Which solvable potential comes closest to a sum of inverse powers?

In the continuum in three dimensions, H = −∇² + V(r) (ħ = 1, mass ½), with V(r) = −1/√r − 0.5/r. With n radial nodes, bound the levels (n = 1, ℓ = 2), (n = 2, ℓ = 1), (n = 0, ℓ = 6) and (n = 2, ℓ = 3) by pointwise comparison with solvable potentials. Errors, in brackets, are relative to the binding energy.

Bounds are rounded outwards (lower ones down, upper ones up). Errors and the gap come from the printed numbers.

Let U be V plus the centrifugal term. If U − W ≥ c everywhere, min–max puts each level above c plus W's level, and U − W ≤ c puts it below. Each c is proved in interval arithmetic, for rounded parameters. Only some of the forms tried are listed. On each side the last is the best, leaving aside any that barely improves on a simpler one. Errors are measured from the middle of the node count's interval.

For n = 1, ℓ = 2, U = −1/√r − 0.5/r + 6/r², and a validated node count gives −0.209673 < E < −0.209672.
- The Coulomb form, W = s(s − 1)/r² − b/r, has the level −b²/(2n + 2s)². With s = 3 and b = 2.35: W = 6/r² − 2.35/r and U − W ≥ −0.1352, tightest at r ≈ 14. Adding −(2.35/8)² ≈ −0.0863 gives E ≥ −0.222 (5.9%).
- The Pöschl–Teller form, W = α²s(s − 1)/sinh²(αr) − α²b(b + 1) sech²(αr), has the level −α²(b − s − 2n)² if b > s + 2n. With α = 0.073, s = 2.1 and b = 6.15: W = 0.01230999/sinh²(0.073r) − 0.2343294525 sech²(0.073r) and U − W ≥ −0.1911, tightest at r ≈ 5.5 and 21. Adding −(0.073·2.05)² ≈ −0.02240 gives E ≥ −0.2135 (1.8%).
- From below, the search found no gain from moving s away from 3 in the Coulomb form.
- Pöschl–Teller, with α = 0.029, s = 3 and b = 19.6: W = 0.005046/sinh²(0.029r) − 0.33956216 sech²(0.029r) and U − W ≤ 0.0001, tightest at r ≈ 19 and ∞. Adding −(0.029·14.6)² ≈ −0.1793 gives E ≤ −0.179 (15%).
- Kratzer, with s = 5.83 and b = 5.81: W = 28.1589/r² − 5.81/r and U − W ≤ 0.0002, tightest at r ≈ 13 and ∞. Adding −(5.81/13.66)² ≈ −0.1809 gives E ≤ −0.180 (14%).
- The trigonometric Rosen–Morse form, W = s(s − 1)α²/sin²(αr) − bα cot(αr), has the level −b²/(2n + 2s)² + α²(n + s)² inside a wall at π/α. With α = 0.037, s = 3.41 and b = 2.42: W = 0.0112505789/sin²(0.037r) − 0.08954 cot(0.037r) and U − W ≤ −0.160247, tightest at r ≈ 6.1 and 21. Adding 0.16317² − (2.42/8.82)² ≈ −0.048658 gives E ≤ −0.20890 (0.37%).
The gap is 2.2%. This is how far the two best curves lie from U:
r | 4.5 | 8.2 | 19 | 25 | 31
probability inside r | 2% | 15% | 50% | 87% | 98%
Pöschl–Teller, below | 0.00558 | 0.00661 | 0.00032 | 0.00249 | 0.01099
trigonometric Rosen–Morse, above | 0.00278 | 0.00074 | 0.00012 | 0.00032 | 0.00239

For n = 2, ℓ = 1, U = −1/√r − 0.5/r + 2/r², and a validated node count gives −0.20169 < E < −0.20168.
- Coulomb, with s = 2 and b = 2.35: W = 2/r² − 2.35/r and U − W ≥ −0.1352, tightest at r ≈ 14. Adding −(2.35/8)² ≈ −0.0863 gives E ≥ −0.222 (10%).
- Pöschl–Teller, with α = 0.087, s = 1.22 and b = 6.56: W = 0.0020315196/sinh²(0.087r) − 0.3753739584 sech²(0.087r) and U − W ≥ −0.2009, tightest at r ≈ 2.8 and 21. Adding −(0.087·1.34)² ≈ −0.0136 gives E ≥ −0.215 (6.6%).
- The oscillator form, W = s(s − 1)/r² + b²r², has the level b(4n + 2s + 1). With s = 2 and b = 0.00864: W = 2/r² + 0.0000746496r² and U − W ≤ −0.2653, tightest at r ≈ 28. Adding 0.00864·13 ≈ 0.11232 gives E ≤ −0.152 (25%).
- Pöschl–Teller, with α = 0.023, s = 2 and b = 23.4: W = 0.001058/sinh²(0.023r) − 0.30203784 sech²(0.023r) and U − W ≤ 0.0014, tightest at r ≈ 24 and ∞. Adding −(0.023·17.4)² ≈ −0.1602 gives E ≤ −0.158 (22%).
- Trigonometric Rosen–Morse, with α = 0.041, s = 2.39 and b = 2.17: W = 0.0055844501/sin²(0.041r) − 0.08897 cot(0.041r) and U − W ≤ −0.17037, tightest at r ≈ 24. Adding 0.17999² − (2.17/8.78)² ≈ −0.02869 gives E ≤ −0.1990 (1.3%).

For n = 0, ℓ = 6, U = −1/√r − 0.5/r + 42/r², and a validated node count gives −0.1433211 < E < −0.1433210.
- Coulomb, with s = 7 and b = 3.25: W = 42/r² − 3.25/r and U − W ≥ −0.09091, tightest at r ≈ 30. Adding −(3.25/14)² ≈ −0.0538903 gives E ≥ −0.1449 (1.1%).
- Pöschl–Teller, with α = 0.028, s = 5.23 and b = 10.9: W = 0.0173443536/sinh²(0.028r) − 0.10169264 sech²(0.028r) and U − W ≥ −0.118423, tightest at r ≈ 23. Adding −(0.028·5.67)² ≈ −0.025205 gives E ≥ −0.14363 (0.22%).
- Pöschl–Teller, with α = 0.017, s = 7 and b = 29: W = 0.012138/sinh²(0.017r) − 0.25143 sech²(0.017r) and U − W ≤ 0.001, tightest at r ≈ 32. Adding −(0.017·22)² ≈ −0.13988 gives E ≤ −0.1388 (3.2%).
- Kratzer, with s = 11.6 and b = 8.68: W = 122.96/r² − 8.68/r and U − W ≤ 0.00015, tightest at r ≈ 30. Adding −(8.68/23.2)² ≈ −0.13998 gives E ≤ −0.1398 (2.5%).
- Trigonometric Rosen–Morse, with α = 0.016, s = 7.75 and b = 3.62: W = 0.013392/sin²(0.016r) − 0.05792 cot(0.016r) and U − W ≤ −0.1041082, tightest at r ≈ 36. Adding 0.124² − (3.62/15.5)² ≈ −0.0391688 gives E ≤ −0.143277 (0.031%).

For n = 2, ℓ = 3, U = −1/√r − 0.5/r + 12/r², and a validated node count gives −0.152681 < E < −0.152680.
- Coulomb, with s = 4 and b = 2.96: W = 12/r² − 2.96/r and U − W ≥ −0.10163, tightest at r ≈ 24. Adding −(2.96/12)² ≈ −0.06084 gives E ≥ −0.1625 (6.4%).
- Pöschl–Teller, with α = 0.041, s = 2.67 and b = 9.72: W = 0.0074954109/sinh²(0.041r) − 0.1751575104 sech²(0.041r) and U − W ≥ −0.1401, tightest at r ≈ 9.3 and 37. Adding −(0.041·3.05)² ≈ −0.01564 gives E ≥ −0.1558 (2.0%).
- Kratzer, with s = 8.69 and b = 7.68: W = 66.8261/r² − 7.68/r and U − W ≤ 0.0001, tightest at r ≈ 23 and ∞. Adding −(7.68/21.38)² ≈ −0.1290 gives E ≤ −0.128 (16%).
- Pöschl–Teller, with α = 0.015, s = 4 and b = 32: W = 0.0027/sinh²(0.015r) − 0.2376 sech²(0.015r) and U − W ≤ 0.0002, tightest at r ≈ 36 and ∞. Adding −(0.015·24)² ≈ −0.1296 gives E ≤ −0.129 (16%).
- Trigonometric Rosen–Morse, with α = 0.022, s = 4.62 and b = 2.98: W = 0.0080946096/sin²(0.022r) − 0.06556 cot(0.022r) and U − W ≤ −0.12253, tightest at r ≈ 39. Adding 0.14564² − (2.98/13.24)² ≈ −0.029448 gives E ≤ −0.15197 (0.47%).

By these comparisons, the step from (n = 1, ℓ = 2) up to (n = 2, ℓ = 1) is between −0.007 and 0.015, which leaves their order open.